Bounds on the charge gap of a seven-site cluster with 10 bonds in the Hubbard model

The seven sites have one orbital each, and the 10 bonds are 1–2–3–4, 6–7, 1–3, 1–4, 1–6, 1–7, 2–4 and 3–5. The Hamiltonian is H = −t Σ hᵢⱼ + U Σ nᵢ↑nᵢ↓, where hᵢⱼ = Σσ (c†ᵢσ cⱼσ + h.c.) hops along a bond. Here t = −1 and U = 2, so energies are in units of |t|.

E(N) is the lowest energy of this finite lattice model with N electrons and any spin. We bound Δ = E(8) + E(6) − 2E(7).

Bounds are rounded outwards (lower ones down, upper ones up). Differences and percentages come from the printed numbers.

The one-electron levels are −1.6813, −1.4142, −1 (twice), 0.3579, 1.4142 and 3.3234, so seven free electrons leave an open shell, with three in the two orbitals at −1.

energy | N = 6 | N = 7 | N = 8 | second difference
free electrons | −8.1910 | −9.1910 | −10.1910 | 0.0000
least interaction energy | 0 | 0 | 2 | 2
best determinant found (upper bounds) | −6.082 | −5.813 | −5.441 | 0.103
Lanczos vector (upper bounds) | −6.363 | −6.180 | −5.854 | 0.143

The Lanczos vectors have spins 0, 1/2 and 0. To prove Δ > 0, lower bounds on E(6) and E(8) must add up to more than 2×(−6.180) = −12.360. For each N we minimize ⟨H⟩ over moments for which ⟨A†B⟩ is a positive semidefinite matrix and ⟨A†(Σnᵢ − N)⟩ = 0, averaging over the four permutations of the sites that preserve H, and verify the dual solution in interval arithmetic. For N = 7 every multiplet has a member with total Sᶻ = ½, so that is fixed too. Rung 0 draws A and B from 1, cᵢσ, nᵢ, nᵢ↑nᵢ↓, cᵢ↑cᵢ↓ and the spins Sᵢ, and each later rung adds a family, all together with adjoints, spin-rotated images and i ↔ j.

rung | added | most moments | seconds | E(6) ≥ | E(7) ≥ | E(8) ≥ | Δ ≥ | Δ ≤
0 | – | 165 | 0.2 | −7.964 | −8.697 | −7.789 | −3.393 | 5.177
1 | nᵢ↓cᵢ↑ on the 7 sites | 233 | 0.1 | −6.919 | −6.664 | −6.099 | −0.658 | 1.111
2 | Sᶻᵢcⱼ↑ + S⁻ᵢcⱼ↓ on the 10 bonds | 552 | 0.4 | −6.433 | −6.262 | −5.885 | 0.042 | 0.307
3 | Sᶻᵢcₖ↑ + S⁻ᵢcₖ↓ on the 9 pairs i, k two bonds apart | 959 | 1.1 | −6.408 | −6.240 | −5.877 | 0.075 | 0.263
4 | nᵢcⱼ↑ on the 10 bonds | 1461 | 3.8 | −6.386 | −6.214 | −5.867 | 0.107 | 0.211
5 | c†c and cc on all 21 pairs (the D, Q and G conditions) | 1826 | 7.0 | −6.376 | −6.199 | −5.864 | 0.120 | 0.181
6 | c†ⱼ↓cᵢ↑cᵢ↓ on the 10 bonds | 2377 | 11 | −6.370 | −6.186 | −5.857 | 0.133 | 0.155

Rung 2 is the first to prove Δ > 0. By the last, seven electrons are favoured over both 6 and 8 for every chemical potential between −6.180 + 6.370 = 0.190 and −5.857 + 6.180 = 0.323. Rung 5 shows that the determinants' 0.103 is too low. The last brackets on the three energies are 0.007, 0.006 and 0.003 wide, which makes that on Δ 0.022 wide, or 15% of the trial states' |Δ|.

Rung 6 gives these bounds when it is told less about the sector.

rung 6 with | E(6) ≥ | E(7) ≥ | E(8) ≥ | Δ ≥ | Δ ≤
no condition on Sᶻ | −6.370 | −6.191 | −5.857 | 0.133 | 0.165
only ⟨Σnᵢ⟩ = N | −6.370 | −6.191 | −5.857 | 0.133 | 0.165

These are some of the last rung's uncertified moments, with the symmetry-averaged trial states' in brackets.

moment | N = 6 | N = 7 | N = 8
⟨n₁⟩ | 1.124 (1.127) | 1.221 (1.224) | 1.291 (1.291)
⟨n₂⟩ | 0.819 (0.818) | 0.863 (0.856) | 1.255 (1.255)
⟨n₃⟩ | 1.003 (1.005) | 1.010 (1.010) | 1.026 (1.026)
⟨n₅⟩ | 0.728 (0.727) | 0.742 (0.738) | 0.790 (0.789)
⟨n₆⟩ | 0.753 (0.753) | 1.151 (1.158) | 1.192 (1.192)
Σ⟨nᵢ↑nᵢ↓⟩ | 0.680 (0.689) | 1.249 (1.260) | 1.926 (1.929)

Around other electron numbers, rung 6 gives:

N | E(N) ≥ | E(N) ≤ | Δ ≥ | trial Δ | Δ ≤
3 | −4.096 | −4.095 | – | – | –
4 | −5.096 | −5.095 | 0.205 | 0.214 | 0.216
5 | −5.889 | −5.881 | 0.296 | 0.304 | 0.320
6 | −6.370 | −6.363 | 0.651 | 0.665 | 0.679
7 | −6.186 | −6.180 | 0.133 | 0.143 | 0.155
8 | −5.857 | −5.854 | 0.977 | 0.985 | 0.991
9 | −4.545 | −4.543 | 0.796 | 0.800 | 0.804
10 | −2.433 | −2.432 | 0.759 | 0.762 | 0.764
11 | 0.440 | 0.441 | – | – | –